Ground-state conditions that use the Hamiltonian: 6 electrons in 5 orbitals of the acetaldehyde enolate with its H4–C1–C2–O dihedral at 95°

The acetaldehyde enolate (C₂H₃O⁻, SMILES C=C[O-], with its heavy atoms numbered from the left), turned about its C1–C2 bond so that the dihedral H4–C1–C2–O is 95° (from 180°). Bond lengths in Å: C1–C2 1.35; C2–O 1.26. We keep 6 electrons in 5 localized RHF/6-31G* orbitals, and freeze the other 18. Filled in the mean field: 1 = σ(C1–C2), 2 = π(C2–O), 3 = p(C1). Empty: 4 = π*(C2–O), 5 = σ*(C1–C2).

H = Σ h_pq E_pq + ½ Σ (pq|rs)(E_pq E_rs − δ_qr E_ps), where E_pq = a_p†a_q + b_p†b_q, and a and b annihilate up and down electrons. Our bounds are for this finite model, defined by these rounded integrals, with h_pq = h_qp, (pq|rs) = (qp|rs) = (rs|pq) and all others zero. Repulsion integrals under 2 were replaced by their mean field. All energies are in millihartree.
h11 = −2964, h22 = −2015, h33 = −1925, h44 = −1902, h55 = −1675, h12 = 3, h13 = −40, h15 = 6, h23 = −22, h24 = −156, h34 = −9, h35 = 16, h45 = −3
(11|11) = 769, (11|22) = 344, (11|33) = 480, (11|44) = 476, (11|55) = 680, (22|22) = 590, (22|33) = 247, (22|44) = 497, (22|55) = 345, (33|33) = 502, (33|44) = 308, (33|55) = 474, (44|44) = 552, (44|55) = 466, (55|55) = 659
(12|12) = 9, (13|13) = 46, (14|14) = 32, (15|15) = 143, (23|23) = 2, (24|24) = 139, (25|25) = 7, (34|34) = 7, (35|35) = 27, (45|45) = 28
(11|13) = 3, (11|15) = −17, (11|23) = 8, (11|24) = 96, (11|35) = −7, (22|13) = 17, (22|15) = −60, (22|23) = −5, (22|24) = −106, (22|34) = 21, (33|15) = 74, (33|24) = 42, (33|34) = −21, (33|35) = −5, (44|13) = 6, (44|15) = −93, (44|23) = 5, (44|24) = 21, (44|34) = 22, (44|35) = −3, (55|13) = 2, (55|23) = 6, (55|24) = 86, (55|34) = −2, (55|35) = −6
(12|13) = 2, (12|14) = 16, (12|25) = −7, (12|45) = −15, (13|14) = 2, (13|15) = −3, (13|24) = −6, (13|25) = −2, (13|35) = 25, (13|45) = −8, (14|25) = −12, (14|35) = −5, (14|45) = −27, (15|23) = −4, (15|24) = −28, (15|34) = −19, (23|24) = 10, (25|45) = 12

We want to raise a lower bound on the energy E of the lowest singlet by using that it is an eigenstate, and not just any state. The variational 2-RDM (two-electron reduced density matrix) lower bound, or bootstrap, is a semidefinite program. Its unknowns are the one- and two-body moments (expectation values), and it minimizes ⟨H⟩ under conditions that the true state meets. The moments that it finds, the minimizer, need not be those of any state. They can be taken real, and averaged over spin rotations. They obey the sum rules ⟨N⟩ = 6, ⟨E_pq N⟩ = 6⟨E_pq⟩ and ⟨S²⟩ = 0, with ⟨b_p†a_q S₊⟩ = 0 since S₊ = Σ a_p†b_p annihilates a singlet. The usual conditions are ⟨O†O⟩ ≥ 0 for every O that removes two electrons (the P condition), adds two (Q) or moves one (G), and each splits into a singlet and a triplet block by the spin of O. We first tried the removal, attachment and spin-flip conditions below on top of P, Q and G, with thresholds just under the exact ones, but together they closed under 1% of the gap. So, to give them more to do, we start with P and Q alone. At each step we try further conditions, going on to larger ones, up to a limit, if none gains much. We shortlist them by their results, and from that list keep the cheapest that gains at least two thirds as much as the best.

For orbital 1, say, α1 = a1†a1, β1 = b1†b1, α1′ = 1 − α1, n1 = E11, m1 = 2 − n1, S1 is its spin, and z1, s1 and d1 project on zero, single and double occupation. A configuration lists the number of electrons in each orbital. The upper bound comes from a trial state, here the lowest singlet eigenvector, at −7810.626. Its main configurations, with their weights rounded down, are 22200 96.6%, 20220 2.4%, 21210 0.33%, 02202 0.30%, 11211 0.07%, 12111 0.04%. Numbers are computed in floating point unless they are called proved. Proved bounds are rounded outwards. Unproved energies and gains can be off by 1 in their last digit, as we round them so that they add up. Working uses the printed numbers, an expectation value given without working uses the unrounded moments, and a 0 may be a small number rounded.

If O takes the state into sectors whose energies are all at least E + Δ, then ⟨O†[H, O]⟩ ≥ Δ⟨O†O⟩. With O a combination of single annihilators (removal) or creators (attachment), this is a matrix condition on the two-body moments, as in the extended Koopmans theorem. For spin flips, O is a combination of the a_p†b_q, and we add the same inequality for O†, which cancels the three-body terms.

We need proved thresholds Δ. The trial state proves E ≤ −7810.626, and P, Q and G prove these bounds on the neighbouring sectors, all rounded outwards.
Removing an electron gives a doublet, at least −7820.944. So removal energies are at least −7820.944 − (−7810.626) ≥ −11.
Adding an electron gives a doublet, at least −7316.574. So attachment energies are at least −7316.574 − (−7810.626) ≥ 494.
Flipping a spin gives a triplet, at least −7630.612. So spin-flip energies are at least −7630.612 − (−7810.626) ≥ 180.

Step 1. P and Q give −7829.375, which leaves a gap of 18.749. We show a few of the moments, rounded, in units of 10⁻³. We mostly pick ones that differ a lot from the trial state's, or that a test below depends on.
moment | meaning | trial state | minimizer
m3 | holes in p(C1) | 1 | 26
z1 | σ(C1–C2) empty | 3 | 13
S3·S4 | spin correlation of p(C1) and π*(C2–O) | 0 | −15
E43 | an electron from p(C1) to π*(C2–O) | 13 | 158
E51² | a pair from σ(C1–C2) to σ*(C1–C2) | −113 | −227
E51E42 | electrons from σ(C1–C2) to σ*(C1–C2) and from π(C2–O) to π*(C2–O) | 39 | 282
E51E43 | electrons from σ(C1–C2) to σ*(C1–C2) and from p(C1) to π*(C2–O) | 41 | 286
Against the trial state, the minimizer changes the terms of H that move no electrons by +23.60. Among the others, it saves most on moving a pair from σ(C1–C2) to σ*(C1–C2) (−16.40), then two electrons from σ(C1–C2) and π(C2–O) to π*(C2–O) and σ*(C1–C2) (−9.38), then two electrons from σ(C1–C2) and p(C1) to π*(C2–O) and σ*(C1–C2) (−7.83).
With K = n4 + n5 electrons excited, ⟨K(K − 1)⟩/⟨K⟩ would be 1 for double excitations alone. It is 0.96 in the trial state and 1.79 in the minimizer, whose excitations come in larger bunches.

The largest Δ at which each condition holds in the trial state is 8 for removal, 499 for attachment and 185 for spin flips, and in the minimizer 14, 474 and 111. That leaves out the eigenvectors of the right-hand side's matrix with eigenvalues under 0.0001.

At each step we search separately for broken removal, attachment and spin-flip inequalities, and reserve up to two numbered tests for them in this step, and up to one in each later step, even if other kinds of test promise more. To find the other numbered tests, we scan thousands of simple inequalities at the minimizer, and pick a few that it breaks, favouring short ones with a large estimated gain. For contrast, we sometimes add one that it meets.

(1) This tests the energy of flipping a spin in p(C1) and π*(C2–O), with O = 3 a3†b3 − a3†b4 − a4†b3. We write out the commutator's largest terms, with the moments as plain numbers, and add the others last.
⟨[O†, [H, O]]⟩ = ⟨396 + 638 E43 − (658/3) E51E43 − 107 E42² + (313/3) E41E53 + 309 E43² + 536 E51m3 + …⟩ = 396 + 638(0.1583) − (658/3)(0.2864) − 107(−0.3084) + (313/3)(−0.1596) + 309(−0.0536) + 536(0.0244) + (−23.18) ≈ 423.86
⟨O†O + OO†⟩ = ⟨2 + 8 m3 − n4 − 18 z3 + m3n4 + (4/3) S3·S4 + 6 E43 − 12 E43m3 − 2 E43²⟩ = 3.2175
With Δ = 180, ⟨[O†, [H, O]]⟩ − Δ⟨O†O + OO†⟩ = 423.86 − 180(3.2175) = −155.29, which is impossible. The trial state gives 37.32. Mixing in 155.29/192.61 ≈ 81% of the trial state would repair it, so alone it can close at most that much of the gap.

(2) This tests the energy of adding an electron to π(C2–O), p(C1) and π*(C2–O), with O = a2† + 2 a3† − a4†.
⟨O†[H, O]⟩ = ⟨484 + 772 E43 − 171.5 E42² + 437.75 m2n4 − 587.5 m2 + 744.75 m3n4 + 929 m3n5 + …⟩ = 484 + 772(0.1583) − 171.5(−0.3084) + 437.75(0.0885) − 587.5(0.046) + 744.75(0.0318) + 929(0.0244) + (−25.76) ≈ 691.4
⟨O†O⟩ = ⟨1 + ½ m2 + 2 m3 − ½ n4 − 2 E32 + E42 + 2 E43⟩ = 1.4466
With Δ = 494, ⟨O†[H, O]⟩ − Δ⟨O†O⟩ = 691.4 − 494(1.4466) ≈ −23.22, which is impossible. The trial state gives 7.44. So alone it can close at most 23.22/30.66 ≈ 76% of the gap.

Erdahl's T2 condition is ⟨O†O + OO†⟩ ≥ 0 for any sum O of products of a creator followed by two annihilators. The three-body terms cancel.
(3) This tests the amplitude for moving two electrons from σ(C1–C2) and π(C2–O) to π*(C2–O) and σ*(C1–C2) with the T2 operators u = b1†a1a2, v = b1†a1a3 and w = b1†a4a5, writing (u,v) for ⟨u†v + vu†⟩.
(u,u) = ⟨α1β1′α2 + α1′β1α2′⟩ = ⟨½ m1 − z1 + ⅔ S1·S2⟩ = ½(23) − 13 + ⅔(1) ≈ −0.8, which is already impossible
(v,v) = ⟨α1β1′α3 + α1′β1α3′⟩ = ⟨½ m1 − z1 + ⅔ S1·S3⟩ = ½(23) − 13 + ⅔(1) ≈ −0.8, which is already impossible
(w,w) = ⟨β1′α4α5 + β1α4′α5′⟩ = ⟨1 − ½ m1 − ½ n4 − ½ n5 + ¼ m1n4 + ¼ m1n5 + ¼ n4n5 + ⅓ S1·S4 + ⅓ S1·S5 + ⅓ S4·S5⟩ = 1000 − ½(23) − ½(72) − ½(23) + ¼(46) + ¼(47) + ¼(44) + ⅓(0) + ⅓(0) + ⅓(2) ≈ 976
(u,v) = ⟨−a3†a2α1′ + a3†a2β1′⟩ = ⟨⅙ E32m1 − ⅓ E31E12⟩ = ⅙(−21) − ⅓(−13) ≈ 0.8
(u,w) = ⟨a4†a5†a2a1⟩ = ⟨⅙ E41E52 − ⅙ E51E42⟩ = ⅙(−162) − ⅙(282) = −74
(v,w) = ⟨a4†a5†a3a1⟩ = ⟨⅙ E41E53 − ⅙ E51E43⟩ = ⅙(−160) − ⅙(286) ≈ −74
For O = 10u + 10v + w, (O,O) = 100(−0.8) + 100(−0.8) + 976 + 200(0.8) + 20(−74) + 20(−74) = −1984, which is impossible. The trial state gives 765. So alone it can close at most 1984/2749 ≈ 72% of the gap.

T1 is like T2, but for products of three annihilators. T2′ extends T2 by letting each of its two squares add its own single annihilators, on any of the same orbitals, to O. Braces limit O to some orbitals. Doublet or quartet limits O to that spin.
A condition's cost is its number of Lagrange multipliers: one for an equation or inequality, and r(r + 1)/2 for each spin block with r rows, which makes 1000 for P, Q and G. Its least eigenvalue is that of its matrix at the current minimizer, in the moments' units, with a row for each distinct product of operators. Its gain is the rise in the bound when we add it and solve again.
To search for good orbitals for a type of condition, we estimate the gains of many choices, solve with up to three of the most promising, and list the best. Other candidates may just take the orbitals of a numbered test. In all we solve with 13 conditions, and list 11.
condition | cost | least eigenvalue | gain
(3) alone | 1 | – | 7.239
(1) alone | 1 | – | 1.161
(2) alone | 1 | – | 0.625
T2′ on {5} | 6 | −4.5 | 0.797
(3) with any coefficients | 6 | −11 | 8.202
quartet T1 on {1,2,3,4} | 10 | 0 | 0.000
removal energies ≥ −11 | 15 | – | 0.000
attachment energies ≥ 494 | 15 | – | 0.751
singlet G | 325 | −80 | 15.975
spin-flip energies ≥ 180 | 325 | – | 1.986
triplet G | 325 | −8.2 | 2.778
We keep singlet G, and the gap falls to 2.774.

Step 2. The unit is now 10⁻⁴.
moment | meaning | trial state | minimizer
d5 | σ*(C1–C2) doubly occupied | 34 | 50
m2n5 | holes in π(C2–O) times electrons in σ*(C1–C2) | 13 | 157
n4n5 | electrons in π*(C2–O) times electrons in σ*(C1–C2) | 17 | 169
E51² | a pair from σ(C1–C2) to σ*(C1–C2) | −1126 | −1330
E41E52 | electrons from σ(C1–C2) to π*(C2–O) and from π(C2–O) to σ*(C1–C2) | 142 | 871
⟨K(K − 1)⟩/⟨K⟩ is 1.43, against 0.96 in the trial state.

(4) This tests the energy of flipping a spin in π*(C2–O) and σ*(C1–C2), with O = a4†b4 + a5†b5.
⟨[O†, [H, O]]⟩ = ⟨−(64/3) E41E52 − 106 E42m2 + (1112/3) S2·S4 + (64/3) E51E42 + (56/3) E51E43 + (224/3) E51E24 + 93 E51n4 + …⟩ = −(64/3)(0.0871) − 106(−0.0136) + (1112/3)(−0.003) + (64/3)(0.0372) + (56/3)(0.0366) + (224/3)(−0.008) + 93(0.0042) + 0.46 ≈ 0.2
⟨O†O + OO†⟩ = ⟨n4 + n5 − 2 d4 − 2 d5 + (8/3) S4·S5⟩ = 0.0035
With Δ = 180, ⟨[O†, [H, O]]⟩ − Δ⟨O†O + OO†⟩ = 0.2 − 180(0.0035) = −0.43, which is impossible. The trial state gives 1.21. So alone it can close at most 0.43/1.64 ≈ 26% of the gap.

(5) W = S4·S5 − 2 S2·S5 vanishes unless σ*(C1–C2) has an unpaired electron. If only orbital 4 has one too, W ≥ −¾, and if only 2 has, W ≥ −½. If both have, W is −¼ in the quartet and ¼ ± ½√7 in the doublets. So, rounding down, W ≥ −(9/8) s5.
⟨(9/8) s5 + S4·S5 − 2 S2·S5⟩ = (9/8)(2) + (−6) − 2(10) = −23.75, which is impossible. The trial state gives 5. So alone it can close at most 23.75/28.75 ≈ 83% of the gap.

Three sets in braces give the orbitals for each of O's three factors. The stability condition is ⟨[O†, [H, O]]⟩ ≥ 0 for every combination O of the E_pq, which keeps N and S and so can't lower the energy.
We solve with 14 conditions, and list 10.
condition | cost | least eigenvalue | gain
(4) alone | 1 | – | 0.021
(5) alone | 1 | – | 0.095
(3) with any coefficients | 6 | −5.9 | 0.208
quartet T1 on {1,2,3,4} | 10 | 0 | 0.000
removal energies ≥ −11 | 15 | – | 0.000
attachment energies ≥ 494 | 15 | – | 0.000
T2′ on {2}†{1}{5} | 37 | −7.1 | 0.118
stability condition | 325 | – | 0.000
triplet G | 325 | −79 | 1.315
spin-flip energies ≥ 180 | 325 | – | 0.117
The last addition has cut the gain of (3) with any coefficients from 8.202 to 0.208. We keep triplet G, and the gap falls to 1.459.

Step 3. The unit is now 10⁻⁵.
moment | meaning | trial state | minimizer
m1n5 | holes in σ(C1–C2) times electrons in σ*(C1–C2) | 1406 | 1719
m3n5 | holes in p(C1) times electrons in σ*(C1–C2) | 133 | 285
n4n5 | electrons in π*(C2–O) times electrons in σ*(C1–C2) | 174 | 677
S3·S4 | spin correlation of p(C1) and π*(C2–O) | −37 | −118
E51² | a pair from σ(C1–C2) to σ*(C1–C2) | −11261 | −12012
⟨K(K − 1)⟩/⟨K⟩ is 1.11, against 0.96 in the trial state.

(6) Let T = S3 + S4 + S5, the spin of p(C1), π*(C2–O) and σ*(C1–C2), and X = s4 − s3 − s5. If just 4 is singly occupied, X = 1 and a spin is left over, so T² ≥ ¾. Otherwise X ≤ 0. So T² ≥ ¾X.
⟨T² − ¾X⟩ = ⟨(3/2) s3 + (3/2) s5 + 2 S3·S4 + 2 S3·S5 + 2 S4·S5⟩ = (3/2)(159) + (3/2)(77) + 2(−118) + 2(22) + 2(−68) = 26, so it holds. The trial state gives 91.

(7) An odd number of electrons in σ(C1–C2), p(C1) and σ*(C1–C2) leaves a net spin. With Y = m1 + m3 − n5 − 1 and T = S1 − S3 + S5, Y + 2Tz is odd, so its square is at least 1, and averaging over rotations gives 3Y² + 4T² ≥ 3.
⟨Y²⟩ = ⟨1 − m1 − m3 + 3 n5 + 2 z1 + 2 z3 + 2 d5 + 2 m1m3 − 2 m1n5 − 2 m3n5⟩ = 100000 − 892 − 249 + 3(903) + 2(416) + 2(45) + 2(413) + 2(222) − 2(1719) − 2(285) = 99752
⟨T²⟩ = ⟨¾ s1 + ¾ s3 + ¾ s5 − 2 S1·S3 + 2 S1·S5 − 2 S3·S5⟩ = ¾(60) + ¾(159) + ¾(77) − 2(4) + 2(−44) − 2(22) = 82
⟨3Y² + 4T² − 3⟩ = 3(99752) + 4(82) − 300000 = −416, which is impossible. The trial state gives 390. So alone it can close at most 416/806 ≈ 52% of the gap.

We can ask that a few orbitals have a positive reduced density matrix, with only the electron numbers and spins that the other orbitals can complete. Its higher moments are new unknowns, shared with any other condition on those orbitals. A density matrix has a row for each allowed state. Higher moments are chosen to make the least eigenvalue as large as possible, even where kept conditions share them.
We solve with 20 conditions, and list 12. From a long list like this one we also drop some at random, but never the best of all.
condition | cost | least eigenvalue | gain
(6) alone | 1 | – | 0.000
(7) alone | 1 | – | 0.063
(3) with any coefficients | 6 | −22 | 0.075
attachment energies ≥ 494 | 15 | – | 0.000
removal energies ≥ −11 | 15 | – | 0.000
(7) for every choice of orbitals | 30 | – | 0.064
T2′ on {2}†{1}{5} | 37 | −18 | 0.036
T1 on {1,3,5} | 37 | −44 | 0.190
quartet T1 | 55 | 0 | 0.000
quartet T2 on {1,2,4,5}†{1,5}{2,5} | 78 | −65 | 0.625
density matrix of {1,4,5} | 91 | −13 | 0.780
spin-flip energies ≥ 180 | 325 | – | 0.000
We keep quartet T2 on {1,2,4,5}†{1,5}{2,5}, and the gap falls to 0.834.

Step 4. The unit is now 10⁻⁴.
moment | meaning | trial state | minimizer
m2n4 | holes in π(C2–O) times electrons in π*(C2–O) | 1043 | 1060
m2n5 | holes in π(C2–O) times electrons in σ*(C1–C2) | 13 | 44
n4n5 | electrons in π*(C2–O) times electrons in σ*(C1–C2) | 17 | 62
E21E54 | electrons from σ(C1–C2) to π(C2–O) and from π*(C2–O) to σ*(C1–C2) | 113 | 148
E41E52 | electrons from σ(C1–C2) to π*(C2–O) and from π(C2–O) to σ*(C1–C2) | 142 | 287
Against the trial state, the minimizer changes the terms of H that move no electrons by +1.03. Among the others, it saves most on moving two electrons from σ(C1–C2) and π(C2–O) to π*(C2–O) and σ*(C1–C2) (−0.50), then a pair from p(C1) to σ*(C1–C2) (−0.32), then two electrons from σ(C1–C2) and p(C1) to π*(C2–O) and σ*(C1–C2) (−0.27).

(8) This tests the amplitude for moving two electrons from σ(C1–C2) and π*(C2–O) to π(C2–O) and σ*(C1–C2) with the T2 operators u = b2†a2a4, v = b2†a1a5, w = b3†a3a4 and x = b1†a2a5.
(u,u) = ⟨α2β2′α4 + α2′β2α4′⟩ = ⟨½ m2 − z2 + ⅔ S2·S4⟩ = ½(548) − 253 + ⅔(−26) ≈ 3.7
(v,v) = ⟨α1β2′α5 + α1′β2α5′⟩ = ⟨½ m1 − ¼ m1m2 − ¼ m1n5 + ¼ m2n5 + ⅓ S1·S2 + ⅓ S1·S5 + ⅓ S2·S5⟩ = ½(85) − ¼(37) − ¼(153) + ¼(44) + ⅓(−4) + ⅓(−4) + ⅓(2) = 4
(w,w) = ⟨α3β3′α4 + α3′β3α4′⟩ = ⟨½ m3 − z3 + ⅔ S3·S4⟩ = ½(21) − 5 + ⅔(−4) ≈ 2.8
(x,x) = ⟨β1′α2α5 + β1α2′α5′⟩ = ⟨½ m2 − ¼ m1m2 + ¼ m1n5 − ¼ m2n5 + ⅓ S1·S2 + ⅓ S1·S5 + ⅓ S2·S5⟩ = ½(548) − ¼(37) + ¼(153) − ¼(44) + ⅓(−4) + ⅓(−4) + ⅓(2) = 290
(u,v) = ⟨a1†a5†a4a2⟩ = ⟨⅙ E12E54 − ⅙ E52E14⟩ = ⅙(4) − ⅙(1) = 0.5
(u,w) = ⟨−a2†b3†b2a3⟩ = ⟨⅔ S2·S3⟩ = ⅔(−3) = −2
(u,x) = ⟨−a5†b2†b1a4⟩ = ⟨−⅓ E21E54 − ⅙ E51E24⟩ = −⅓(148) − ⅙(−86) = −35
(v,w) = 0
(v,x) = ⟨−a2†b2†b1a1⟩ = ⟨−½ E21²⟩ = −½(65) = −32.5
(w,x) = 0
For O = 6u + 3v + 3w + x, (O,O) = 36(3.7) + 9(4) + 9(2.8) + 290 + 36(0.5) + 36(−2) + 12(−35) + 18(0) + 6(−32.5) + 6(0) ≈ −185, which is impossible. The trial state gives 42. So alone it can close at most 185/227 ≈ 81% of the gap.

(9) X = n4 − m2, the electrons in π(C2–O) and π*(C2–O) less 2, takes integer values, so X² ≥ X.
⟨X⟩ = ⟨n4 − m2⟩ = 565 − 548 = 17
⟨X²⟩ = ⟨m2 + n4 + 2 z2 + 2 d4 − 2 m2n4⟩ = 548 + 565 + 2(253) + 2(257) − 2(1060) = 13
⟨½X(X − 1)⟩ = ½(13) − ½(17) = −2, which is impossible. The trial state gives 3.3. So alone it can close at most 2/5.3 ≈ 38% of the gap.

We solve with 10 conditions, and list 8.
condition | cost | least eigenvalue | gain
(8) alone | 1 | – | 0.257
(9) alone | 1 | – | 0.017
(9) for every choice of orbitals | 10 | – | 0.017
quartet T1 on {1,2,3,4} | 10 | 3.1 | 0.000
removal energies ≥ −11 | 15 | – | 0.000
attachment energies ≥ 494 | 15 | – | 0.000
density matrix of {1,4,5} | 91 | −0.56 | 0.341
spin-flip energies ≥ 180 | 325 | – | 0.000
We keep (8) alone, and the gap falls to 0.577.

Step 5.
moment | meaning | trial state | minimizer
m2n5 | holes in π(C2–O) times electrons in σ*(C1–C2) | 13 | 41
n4n5 | electrons in π*(C2–O) times electrons in σ*(C1–C2) | 17 | 58
E53² | a pair from p(C1) to σ*(C1–C2) | −291 | −423
E41E45 | electrons from σ(C1–C2) to π*(C2–O) and from σ*(C1–C2) to π*(C2–O) | −1 | 8
E41E52 | electrons from σ(C1–C2) to π*(C2–O) and from π(C2–O) to σ*(C1–C2) | 142 | 203

(10) An orbital that is empty or doubly occupied acts as a spin ½ (Anderson's pseudospin), which adding a pair flips. W = ¼[(n1 − 1)(n3 − 1) + (E13² + E31²)] is a product of the pseudospins of σ(C1–C2) and p(C1). It is ¼ or −¾ if neither is singly occupied, and otherwise 0. So W ≤ ¼(1 − s3).
⟨¼(1 − s3) − W⟩ = ⟨¼ m1 + ½ z3 − ¼ m1m3 − ½ E31²⟩ = ¼(81) + ½(5) − ¼(14) − ½(26) = 6.25, so it holds. The trial state gives 11.3.

(11) This tests the amplitude for moving an electron from π(C2–O) to p(C1) with the T2 operators u = b1†a1a2, v = b1†a1a3, w = b4†a1a5 and x = b5†a4a5.
(u,u) = ⟨α1β1′α2 + α1′β1α2′⟩ = ⟨½ m1 − z1 + ⅔ S1·S2⟩ = ½(81) − 34 + ⅔(−6) = 2.5
(v,v) = ⟨α1β1′α3 + α1′β1α3′⟩ = ⟨½ m1 − z1 + ⅔ S1·S3⟩ = ½(81) − 34 + ⅔(−2) ≈ 5.2
(w,w) = ⟨α1β4′α5 + α1′β4α5′⟩ = ⟨½ n5 + ¼ m1n4 − ¼ m1n5 − ¼ n4n5 + ⅓ S1·S4 + ⅓ S1·S5 + ⅓ S4·S5⟩ = ½(86) + ¼(47) − ¼(147) − ¼(58) + ⅓(4) + ⅓(−5) + ⅓(−8) = 0.5
(x,x) = ⟨α4α5β5′ + α4′α5′β5⟩ = ⟨½ n5 − d5 + ⅔ S4·S5⟩ = ½(86) − 36 + ⅔(−8) ≈ 1.7
(u,v) = ⟨−a3†a2α1′ + a3†a2β1′⟩ = ⟨⅙ E32m1 − ⅓ E31E12⟩ = ⅙(−7) − ⅓(9) ≈ −4.2
(u,w) = ⟨−a5†b1†b4a2⟩ = ⟨−⅙ E12E54 − ⅓ E52E14⟩ = −⅙(5) − ⅓(−1) = −0.5
(u,x) = 0
(v,w) = ⟨−a5†b1†b4a3⟩ = ⟨−⅙ E13E54 − ⅓ E53E14⟩ = −⅙(10) − ⅓(4) = −3
(v,x) = 0
(w,x) = ⟨−a4†b4†b5a1⟩ = ⟨−½ E41E45⟩ = −½(8) = −4
For O = u + v + w + x, (O,O) = 2.5 + 5.2 + 0.5 + 1.7 + 2(−4.2) + 2(−0.5) + 2(0) + 2(−3) + 2(0) + 2(−4) = −13.5, which is impossible. The trial state gives 5.7. So alone it can close at most 13.5/19.2 ≈ 70% of the gap.

We solve with 21 conditions, and list 12.
condition | cost | least eigenvalue | gain
(11) alone | 1 | – | 0.045
(11) with any coefficients | 10 | −4.1 | 0.064
attachment energies ≥ 494 | 15 | – | 0.000
removal energies ≥ −11 | 15 | – | 0.000
quartet T1 | 55 | 0 | 0.000
density matrix of {1,4,5} | 91 | −0.89 | 0.159
T2′ on {2,4}†{1}{1,5} | 108 | −1.9 | 0.011
quartet T2 on {1,4,5}†{1,4,5}{2,4,5} | 171 | −6.3 | 0.121
T1 on {1,3,4,5} | 220 | −2.8 | 0.104
spin-flip energies ≥ 180 | 325 | – | 0.000
quartet T2 on {1,2,3,4,5}†{1,4,5}{2,4,5} | 465 | −7.2 | 0.376
T1 on {2,3,4}{2,4,5}{1,3,4,5} | 650 | −8.0 | 0.232
We keep quartet T2 on {1,2,3,4,5}†{1,4,5}{2,4,5}, and the gap falls to 0.201.

How much does the threshold matter? The least spin-flip energy, from the sectors' lowest eigenvalues, is 183.9. We impose the spin-flip condition with several thresholds, valid or not.
Δ | bound at the start | with our other additions
130 | −7828.869 | −7810.827
180 | −7827.389 | −7810.827
190 | −7826.885 | −7810.823
205 | −7825.586 | −7810.763
285 | over 100 above the trial state | over 100 above the trial state
From Δ = 285 on, a result lies above the trial state's −7810.626. So a threshold that is only guessed can give a false bound.

Our five additions cost 1194. Leaving out each addition in turn would lose 4.441, 0.106, 0.000, 0.000 and 0.376. So quartet T2 on {1,2,4,5}†{1,5}{2,5}, for one, could now be dropped. For comparison, P, Q and G leave 1.459 alone, or 0.002 with all of T2′.

For the conditions that we kept, the Lagrange multipliers write H as a constant plus terms with nonnegative expectation values (a sum-of-squares certificate, too long to print). Rounding them and the trial state, checking in exact arithmetic and rounding the result outwards proves −7810.827 ≤ E ≤ −7810.626.
Evaluating the certificate in the trial state shows where the remaining gap is, rounded so as to add up: 0.010 in P, 0.037 in Q, 0.029 in singlet G, 0.018 in triplet G and 0.107 in quartet T2 on {1,2,3,4,5}†{1,4,5}{2,4,5}. The other conditions have under 0.001 each.